The head of the 1 ← 0 band of ²³Na⁶⁵Cu

For the ¹Σ⁺ state of ²³Na⁶⁵Cu, let ρ = r/(2.582 Å) > 0 be the scaled bond length and z = 1 − 1/ρ. At rotational quantum number J, in cm⁻¹,

H_J = 0.1489(−d²/dρ² + J(J + 1)/ρ²) + V, V = 70700z² − 31000z³ − 18000z⁴ − 15000z⁵ + 660000z⁶.

The constant B = 0.1489 belongs to the reduced mass 16.978 u. V was fitted to CCSD(T)/def2-TZVPP energies from 2.22 to 3.10 Å (rms error 0.6 cm⁻¹ about its unrounded minimum) and made to keep a single well outside that range; the rounded numbers define H_J.

Its eigenvalues are E(v, J), v = 0, 1, …. The R branch has lines R(J) = E(1, J + 1) − E(0, J). Find a J at which they stop rising and turn back, and prove it. All claims are about this model, not about experiment.

Bounds, including derived ones, are rounded outwards (lower ones down, upper ones up). Widths come from the rounded bounds, not all of which are printed.

An uncertified grid solution has rotational constants B₀ = 0.1484333 and B₁ = 0.1475049. With m = J + 1 the lines are then near 203.72 + 0.2959382m − 0.0009284m², highest at J ≈ 158.4. The centrifugal term −4Dm³, with D = 0.1489²/70700 = 3.14×10⁻⁷, moves this to 125.8, and the grid's own lines peak at J = 133. A proof needs opposite signs for

R(133) − R(132) = E(1, 134) − E(1, 133) − E(0, 133) + E(0, 132),
R(134) − R(133) = E(1, 135) − E(1, 134) − E(0, 134) + E(0, 133).

Upper bounds alone decide neither. Sharp lower bounds up to v = 1 need a rough one on v = 2. Sturm's theorem gives V ≥ 62700(z + 0.003)² − 6 on z < 1. This Kratzer potential has the exact levels 62700·1.003²·(1 − g/n²) − 6, with g = 62700/0.1489 = 421087.979 and n = v + ½ + √(g + (J + ½)²). Hence E(2, 132) ≥ 2973.1 (n = 664.802218), E(2, 133) ≥ 3009.4 (n = 665.003003), E(2, 134) ≥ 3045.9 (n = 665.205235) and E(2, 135) ≥ 3082.6 (n = 665.408914).

At J = 134, the 2 functions ρ^(684.3 + k) exp(−656ρ), k = 0, 1, have Ritz values θ = 2687.3864, 2874.8545, rounded up. The residuals (H − θᵢ)φᵢ of the Ritz vectors have the Gram matrix

G ≈ [2.062, −0.6878; −0.6878, 7.553].

The distances to 3045.9 are d = 358.5, 171.0. Lehmann's lower bounds are the eigenvalues of the matrix form of Temple's formula,

θᵢδᵢⱼ − Gᵢⱼ/√(dᵢdⱼ) ≈ [2687.3806, 0.0028; 0.0028, 2874.8103],

namely E(0, 134) ≥ 2687.3805 and E(1, 134) ≥ 2874.8103.

The table's first two rows take their upper bounds from ρ^684.3 to ρ^685.3, times exp(−656ρ), and each later row adds one power at either end. Widths of enclosures are relative to 2B = 0.2978, the spacing of lines near the band's origin. Bounds that are not printed are kept to 7 decimals. Lehmann's times leave out optimizing the Kratzer potential and the exponents.

lower bounds | width of E(0, 134) | width of E(1, 134) | R(133) − R(132) | R(134) − R(133) | time
Kratzer | 1350% | 3290% | [−14, 14] | [−14, 14] | 200 ms
Lehmann, 2 functions | 2.0% | 15% | [−0.09, 0.06] | [−0.06, 0.10] | 20 ms
Lehmann, 4 functions | 0.023% | 15% | [−0.043, 0.045] | [−0.045, 0.042] | 30 ms
Lehmann, 6 functions | 0.00020% | 0.0061% | [0.000604, 0.000645] | [−0.001756, −0.001721] | 30 ms
Lehmann, 8 functions | 3.4×10⁻⁵% | 3.4×10⁻⁵% | [0.0006236, 0.0006241] | [−0.0017399, −0.0017395] | 30 ms

Both signs are first decided with 6 functions. The last row gives

J | E(0, J) | E(1, J + 1) | R(J)
132 | [2613.8907007, 2613.8907008] | [2838.2113145, 2838.2113147] | [224.3206137, 224.3206140]
133 | [2650.5199576, 2650.5199577] | [2874.8411953, 2874.8411954] | [224.3212376, 224.3212378]
134 | [2687.3825789, 2687.3825790] | [2911.7020769, 2911.7020770] | [224.3194979, 224.3194981]

So the R branch of ²³Na⁶⁵Cu turns back at J = 133, about 20.6 cm⁻¹ above the band's origin. The rigid estimate 158.4 is 25 lines too late, and the corrected one, 125.8, is 7 lines too early.

Gaps and ratios use the printed bounds unless stated. Intermediate decimals and uncertified values are each rounded from full precision, but the formula for the lines and both estimates of J use the printed constants.